Lowest energy at 8 flux quanta per cell in a square lattice with plane group p4mm

A spinless charge in the infinite plane has H = (−i∇ − A)² + V, with

V = 0.3 C₁ − 0.2 C₂
C₁ = cos x + cos y
C₂ = cos 2x cos 2y

Lengths are in units of a/2π and energies of (2πħ/a)²/2m, for a square of side a. Reciprocal vectors G = (h, j) have integer entries, and |G|² = h² + j². The field B = curl A is uniform, and B times the cell's area is 2π × 8. Bound the bottom E₀ of the spectrum.

Bounds are rounded outwards (lower ones down, upper ones up) unless marked ≈, and the factors exp(−X/2) and √(1 − exp(−X)) below are rounded up. Percentages come from the printed numbers.

The cell's area is 4π², so B ≈ 1.2732395, and without V the Landau levels are (2n + 1)B. Term by term, V ≥ v = −(0.3×2 + 0.2×1) = −0.8. Hence E₀ ≥ B + v ≥ 0.473. By the diamagnetic inequality, E₀ is also at least its value with no field, which plane waves put above −0.089. To mix the two, let K = (−i∇ − A)² ≥ B and write H = 0.9K + (0.1K + V). The bracket is at least the bottom of −0.1∇² + V, which plane waves put above −0.415. So E₀ ≥ 0.9B − 0.415 ≥ 0.730, better than either.

Let P project on the lowest Landau level. It turns a wave exp(iG·r) into exp(−X/2) times a unitary, with X = |G|²/2B. These are the waves of V and V²:

wave | G² | sum of coefficients' sizes ≤ | X | exp(−X/2) ≤
C₁ | 1 | 2 | 0.3927 | 0.822
C₂ | 8 | 1 | 3.142 | 0.208
C₃ = cos x cos y | 2 | 1 | 0.785 | 0.676
C₄ = cos 2x + cos 2y | 4 | 2 | 1.571 | 0.456
C₅ = cos 2x cos y + cos x cos 2y | 5 | 2 | 1.963 | 0.375
C₆ = cos 3x cos 2y + cos 2x cos 3y | 13 | 2 | 5.11 | 0.078
C₇ = cos 4x + cos 4y | 16 | 2 | 6.28 | 0.044
C₈ = cos 4x cos 4y | 32 | 1 | 12.6 | 0.002

So ‖PVP‖ ≤ 0.6×0.822 + 0.2×0.208 = 0.5348. Each wave leaks out of the level with amplitude √(1 − exp(−X)), so the squared coupling to higher levels is at most (0.6×0.57 + 0.2×0.979)² ≤ 0.290. It's also at most ‖PV²P‖, and
V² = 0.1 + 0.18 C₃ + 0.045 C₄ − 0.06 C₅ − 0.06 C₆ + 0.01 C₇ + 0.01 C₈
makes that at most 0.1 + 0.18×0.676 + 0.09×0.456 + 0.12×0.375 + 0.12×0.078 + 0.02×0.044 + 0.01×0.002 ≤ 0.318. The two blocks of H are at least B − 0.5348 ≥ 0.7384 and 3B + v ≥ 3.0197. The 2×2 matrix with that diagonal and squared coupling 0.29 gives E₀ ≥ 0.617, which is no improvement. From above, the level's Gaussian state damps each wave by exp(−X). Centred at (1, 1)π, where C₁ ≈ −2.00 and C₂ ≈ 1.00, it gives E₀ ≤ 0.860.

The unitaries for (1, 0) and (0, 1) commute up to exp(±2πi × 1/8), so they reduce to 8×8 clock and shift matrices, times phases exp(iθ₁) and exp(iθ₂). Now let P keep N levels. At each θ, Ritz's method gives an upper bound. Any E < (2N + 1)B + v is a lower one if no eigenvalue falls below it on subtracting [PV²P − (PVP)²]/[(2N + 1)B + v − E] (Schur). The best state's energy is stationary in θ, so a grid of half-spacing δ misses it by at most ½Σ|V(G)|(|h| + |j|)²δ² ≈ 1.90δ², an allowance that the lower bounds include.

N | (2N + 1)B + v | E₀ ≥ | E₀ ≤ | width/(B − E₀) | allowance for θ | time
1 | 3.02 | 0.837 | 0.860 | 5.4% | 0.00010 | 3.4 s
2 | 5.57 | 0.8434 | 0.8468 | 0.79% | 0.00010 | 3.4 s
4 | 10.66 | 0.84430 | 0.84479 | 0.11% | 0.00010 | 6.9 s
8 | 20.85 | 0.84438 | 0.84450 | 0.028% | 0.00010 | 17 s

So 0.84438 ≤ E₀ ≤ 0.84450, and the lattice lowers the energy by between 0.42873 and 0.42886. The lowest level's upper bound alone finds 96% of the proved 0.42873. At other fields:

flux quanta | B | E₀ | B − E₀
0 | 0 | [−0.089, −0.088] | [0.088, 0.089]
4 | 0.6366 | [0.318, 0.320] | [0.316, 0.319]
8 | 1.2732395 | [0.84438, 0.84450] | [0.42873, 0.42886]
16 | 2.5465 | [2.003, 2.006] | [0.540, 0.544]